Temple and Schur bounds for Cu₅ as a ring of 5 with second-neighbour bonds

All 5 sites are Cu²⁺ (s = 1/2). H = Σ J Sᵢ·Sⱼ over 10 bonds (model values, cm⁻¹):
J = 60 on 1–2, 1–3, 2–5, 3–5
J = 30 on 1–5, 2–3, 3–4, 4–5
J = 20 on 1–4, 2–4
Bound E(S), the lowest energy of total spin S, and find the ground state's spin.

Bounds are rounded outwards (lower ones down, upper ones up), and the terms of Schur's sum are rounded up. Errors and differences come from the printed numbers.

With S(…) summing spins, H is H₀ = 30 S₁·S₅ + 30 S₂·S₃ + 60 S(1,5)·S(2,3) + 20 S(1,2,3,5)·S₄ plus V = 10 S₃·S₄ + 10 S₄·S₅. If S(1,5), S(2,3) and S(1,2,3,5) have spins a, b and c, H₀ has Kambe's levels ε = −15 a(a+1) − 15 b(b+1) + 20 c(c+1) + 10 S(S+1) − 52.5. Piece by piece,
  10 S₄·S(3,5) ≥ −10×(1/2)×(1 + 1) = −10
So V ≥ −10.

By Weyl, a sector's nth level is at least its nth ε − 10; ρ is this bound for n = 2. Its first Kambe state has ⟨H⟩ = η ≥ E, where each bond of V adds J × projection factors × the dot product of the groups it joins. V's squared elements w to other states follow from 6j symbols, and only nonzero ones are listed. Temple gives E ≥ η − Σw/(ρ − η) if η < ρ. The Schur complement gives E ≥ L if L < ρ and Σ w/(ε − 10 − L) ≤ η − L.

S = 1/2, 5 multiplets: (a, b, c) = (1, 1, 0) at ε = −105, (1, 1, 1) at −65, (0, 0, 0) at −45, (0, 1, 1) at −35, …
  η = −105 + 0 + 0 = −105, and ρ = −75.
  To (0, 1, 1) at −35: w = 10²×1/16 = 6.25
  To (1, 0, 1) at −35: w = 10²×1/16 = 6.25
  Temple: E ≥ −105 − 12.5/30 ≥ −105.417.
  Schur: L = −105.208 works, as 6.25/60.208 + 6.25/60.208 ≤ 0.1039 + 0.1039 = 0.2078 ≤ 0.208.

S = 3/2, 4 multiplets: (a, b, c) = (1, 1, 1) at ε = −35, (0, 1, 1) at −5, (1, 0, 1) at −5, (1, 1, 2) at 45.
  η = −35 + 10×(1/4)×(1/2) + 10×(1/4)×(1/2) = −32.5, and ρ = −15.
  To (0, 1, 1) at −5: w = 10²×1/32 = 3.125
  To (1, 0, 1) at −5: w = 10²×1/32 = 3.125
  Temple: E ≥ −32.5 − 6.25/17.5 ≥ −32.858.
  Schur: L = −32.851 works, as 3.125/17.851 + 3.125/17.851 ≤ 0.1751 + 0.1751 = 0.3502 ≤ 0.351.

Diagonalization certifies −105.1936 ≤ E(1/2) ≤ −105.1935. Errors from that upper end, relative to η − E ≈ −105 + 105.1935 = 0.1935, with Schur and Ritz keeping the lowest Kambe states exactly:
  Weyl: ≥ −115 (5068%)
  Temple: ≥ −105.417 (116%)
  1 to 2 states: ≥ −105.208 (7.5%), ≤ −105 (100%)
  3 states: ≥ −105.210 (8.5%), ≤ −105.000 (100%)
Schur's bound holds at every size, but need not rise with it.
Second-order perturbation theory, −105 − 6.25/70 − 6.25/70 ≈ −105.179, is too high by 7.5% of η − E.

For other spins Weyl gives E(5/2) ≥ 85 from (1, 1, 2). So S = 1/2 is lowest, by between −32.851 + 105.1935 = 72.3425 and −32.5 + 105.1936 = 72.6936 cm⁻¹.